Testing a bound from the variance for a hindered plane rotor

(a) A plane rotor has H = −d²/dθ² + V with V = −(1/5) cos θ + 2 cos 2θ, on 2π-periodic functions and in units of its rotational constant. E₀ is its lowest energy. The ground state has no node, so work among states even in θ. With c = cos θ ∈ [−1, 1], V = 4c² − c/5 − 2. The state ψ = 1 − c has mean energy η and variance σ². Let C = η − σ. Prove or refute the claim E₀ ≥ C.
(b) As in (a), with V = −(1/2) cos θ + 2 cos 2θ (which becomes 4c² − c/2 − 2).

Bounds are rounded outwards (lower ones down, upper ones up), and in the proof C is rounded towards E₀. Gaps and percentages come from the rounded numbers as printed.

(a) For ψ = 1 − c, (H − 1)ψ = −4c³ + 21c²/5 + 9c/5 − 3. Averaging over the normalized measure, ⟨cⁿ⁺²⟩/⟨cⁿ⟩ = (n + 1)/(n + 2) and odd moments vanish, so ⟨c²⟩ = 1/2, ⟨c⁴⟩ = 3/8 and ⟨c⁶⟩ = 5/16. Then
  ‖ψ‖² = ⟨c² − 2c + 1⟩ = 1/2 + 1 = 3/2
  (ψ, (H − 1)ψ) = ⟨4c⁴ − 41c³/5 + 12c²/5 + 24c/5 − 3⟩ = 3/2 + 6/5 − 3 = −3/10
  ‖(H − 1)ψ‖² = ⟨16c⁶ − 168c⁵/5 + 81c⁴/25 + 978c³/25 − 549c²/25 − 54c/5 + 9⟩ = 5 + 243/200 − 549/50 + 9 = 847/200
so η = 1 + (−3/10)/(3/2) = 4/5 and σ² = (847/200)/(3/2) − (1/5)² = 167/60. So C = 4/5 − √(167/60) = 4/5 − √2505/30 < −0.868. Some point of the spectrum lies within σ of η, but it need not be the lowest.

For real W(θ), integrating ‖ψ′ + Wψ‖² by parts gives H = A†A + U, with A = d/dθ + W and U = V + W′ − W². As A†A ≥ 0, E₀ ≥ inf U, and a number lies under U if the difference can be written with no negative term. With W = ac sin θ, U = a²c⁴ + (−a² + 2a + 4)c² − c/5 − a − 2, and inf U is largest near a = −1.40. For W = −(3c/2) sin θ,
  W′ = 3/2 − 3c² and W² = 9c²/4 − 9c⁴/4
  U = 9c⁴/4 − 5c²/4 − c/5 − 1/2
  U + 4/5 = 9c⁴/4 − 5c²/4 − c/5 + 3/10 = (9/4)(c² − 1/3)² + (1/4)(c − 2/5)² + 1/100 ≥ 0
so E₀ ≥ −4/5 = −0.8. That exceeds C, so the claim is true here.

Upper bound. The mean energy of any trial state is at least E₀. Take ψ = 1 + c/2, so that ψ′ = −(1/2) sin θ. Averaging over the normalized measure, ⟨cⁿ⁺²⟩/⟨cⁿ⟩ = (n + 1)/(n + 2) and odd moments vanish, so ⟨c²⟩ = 1/2 and ⟨c⁴⟩ = 3/8. Then
  norm = ⟨c²/4 + c + 1⟩ = 1/8 + 1 = 9/8
  kinetic = ⟨−c²/4 + 1/4⟩ = −1/8 + 1/4 = 1/8
  potential = ⟨c⁴ + 79c³/20 + 33c²/10 − 11c/5 − 2⟩ = 3/8 + 33/20 − 2 = 1/40
and E₀ ≤ (1/8 + 1/40)/(9/8) = 2/15 < 0.134.

A more flexible state does better. Take ψ = 1 + c/25 − 3c²/5, so that ψ′ = (6c/5 − 1/25) sin θ. With ⟨c⁶⟩ = 5/16 as well,
  norm = ⟨9c⁴/25 − 6c³/125 − 749c²/625 + 2c/25 + 1⟩ = 27/200 − 749/1250 + 1 = 2679/5000
  kinetic = ⟨−36c⁴/25 + 12c³/125 + 899c²/625 − 12c/125 + 1/625⟩ = −27/50 + 899/1250 + 1/625 = 113/625
  potential = ⟨36c⁶/25 − 33c⁵/125 − 688c⁴/125 + 2049c³/3125 + 3988c²/625 − 9c/25 − 2⟩ = 9/20 − 258/125 + 1994/625 − 2 = −1059/2500
and E₀ ≤ (113/625 − 1059/2500)/(2679/5000) = −1214/2679 < −0.453.

So −0.800 ≤ E₀ ≤ −0.453, a gap of 23% of the zero-point energy (1.54). Numerically (uncertified) E₀ ≈ −0.4601. On the same scale the lower bound misses it by 22%, and the upper bounds 0.134 and −0.453 by 39% and 0.46%. C ≈ −0.8683 lies below the numerical E₀ by 27% of that scale. The next level in this sector is near 1.86, against η ≈ 0.800.

(b) For ψ = 1 − c, (H − 1)ψ = −4c³ + 9c²/2 + 3c/2 − 3. Averaging over the normalized measure, ⟨cⁿ⁺²⟩/⟨cⁿ⟩ = (n + 1)/(n + 2) and odd moments vanish, so ⟨c²⟩ = 1/2, ⟨c⁴⟩ = 3/8 and ⟨c⁶⟩ = 5/16. Then
  ‖ψ‖² = ⟨c² − 2c + 1⟩ = 1/2 + 1 = 3/2
  (ψ, (H − 1)ψ) = ⟨4c⁴ − 17c³/2 + 3c² + 9c/2 − 3⟩ = 3/2 + 3/2 − 3 = 0
  ‖(H − 1)ψ‖² = ⟨16c⁶ − 36c⁵ + 33c⁴/4 + 75c³/2 − 99c²/4 − 9c + 9⟩ = 5 + 99/32 − 99/8 + 9 = 151/32
so η = 1 and σ² = (151/32)/(3/2) = 151/48. So C = 1 − √(151/48) = 1 − √453/12 < −0.773.

With W = (bc + a) sin θ, U = b²c⁴ + 2abc³ + (a² − b² + 2b + 4)c² + (−2ab + a − 1/2)c − a² − b − 2, and inf U is largest near a = 0.156 and b = −1.44. For W = (1/6 − 3c/2) sin θ,
  W′ = −3c² + c/6 + 3/2 and W² = −9c⁴/4 + c³/2 + 20c²/9 − c/2 + 1/36
  U = 9c⁴/4 − c³/2 − 11c²/9 + c/6 − 19/36
  U + 11/15 = 9c⁴/4 − c³/2 − 11c²/9 + c/6 + 37/180 = (9/4)(c² − c/9 − 3/10)² + (1/10)(c + 1/12)² + 17/7200 ≥ 0
so E₀ ≥ −11/15 > −0.734. That exceeds C, so the claim is true here.

Upper bound. Take ψ = 1 + c/2, so that ψ′ = −(1/2) sin θ. Averaging over the normalized measure, ⟨cⁿ⁺²⟩/⟨cⁿ⟩ = (n + 1)/(n + 2) and odd moments vanish, so ⟨c²⟩ = 1/2 and ⟨c⁴⟩ = 3/8. Then
  norm = ⟨c²/4 + c + 1⟩ = 1/8 + 1 = 9/8
  kinetic = ⟨−c²/4 + 1/4⟩ = −1/8 + 1/4 = 1/8
  potential = ⟨c⁴ + 31c³/8 + 3c² − 5c/2 − 2⟩ = 3/8 + 3/2 − 2 = −1/8
and E₀ ≤ (1/8 − 1/8)/(9/8) = 0.

A more flexible state does better. Take ψ = 1 + c/10 − 3c²/5, so that ψ′ = (6c/5 − 1/10) sin θ. With ⟨c⁶⟩ = 5/16 as well,
  norm = ⟨9c⁴/25 − 3c³/25 − 119c²/100 + c/5 + 1⟩ = 27/200 − 119/200 + 1 = 27/50
  kinetic = ⟨−36c⁴/25 + 6c³/25 + 143c²/100 − 6c/25 + 1/100⟩ = −27/50 + 143/200 + 1/100 = 37/200
  potential = ⟨36c⁶/25 − 33c⁵/50 − 271c⁴/50 + 327c³/200 + 157c²/25 − 9c/10 − 2⟩ = 9/20 − 813/400 + 157/50 − 2 = −177/400
and E₀ ≤ (37/200 − 177/400)/(27/50) = −103/216 < −0.476.

So −0.734 ≤ E₀ ≤ −0.476, a gap of 17% of the zero-point energy (1.53). Numerically (uncertified) E₀ ≈ −0.4860. On the same scale the lower bound misses it by 16%, and the upper bounds 0.000 and −0.476 by 32% and 0.65%. C ≈ −0.7736 lies below the numerical E₀ by 19% of that scale. The next level in this sector is near 1.85, against η ≈ 1.00.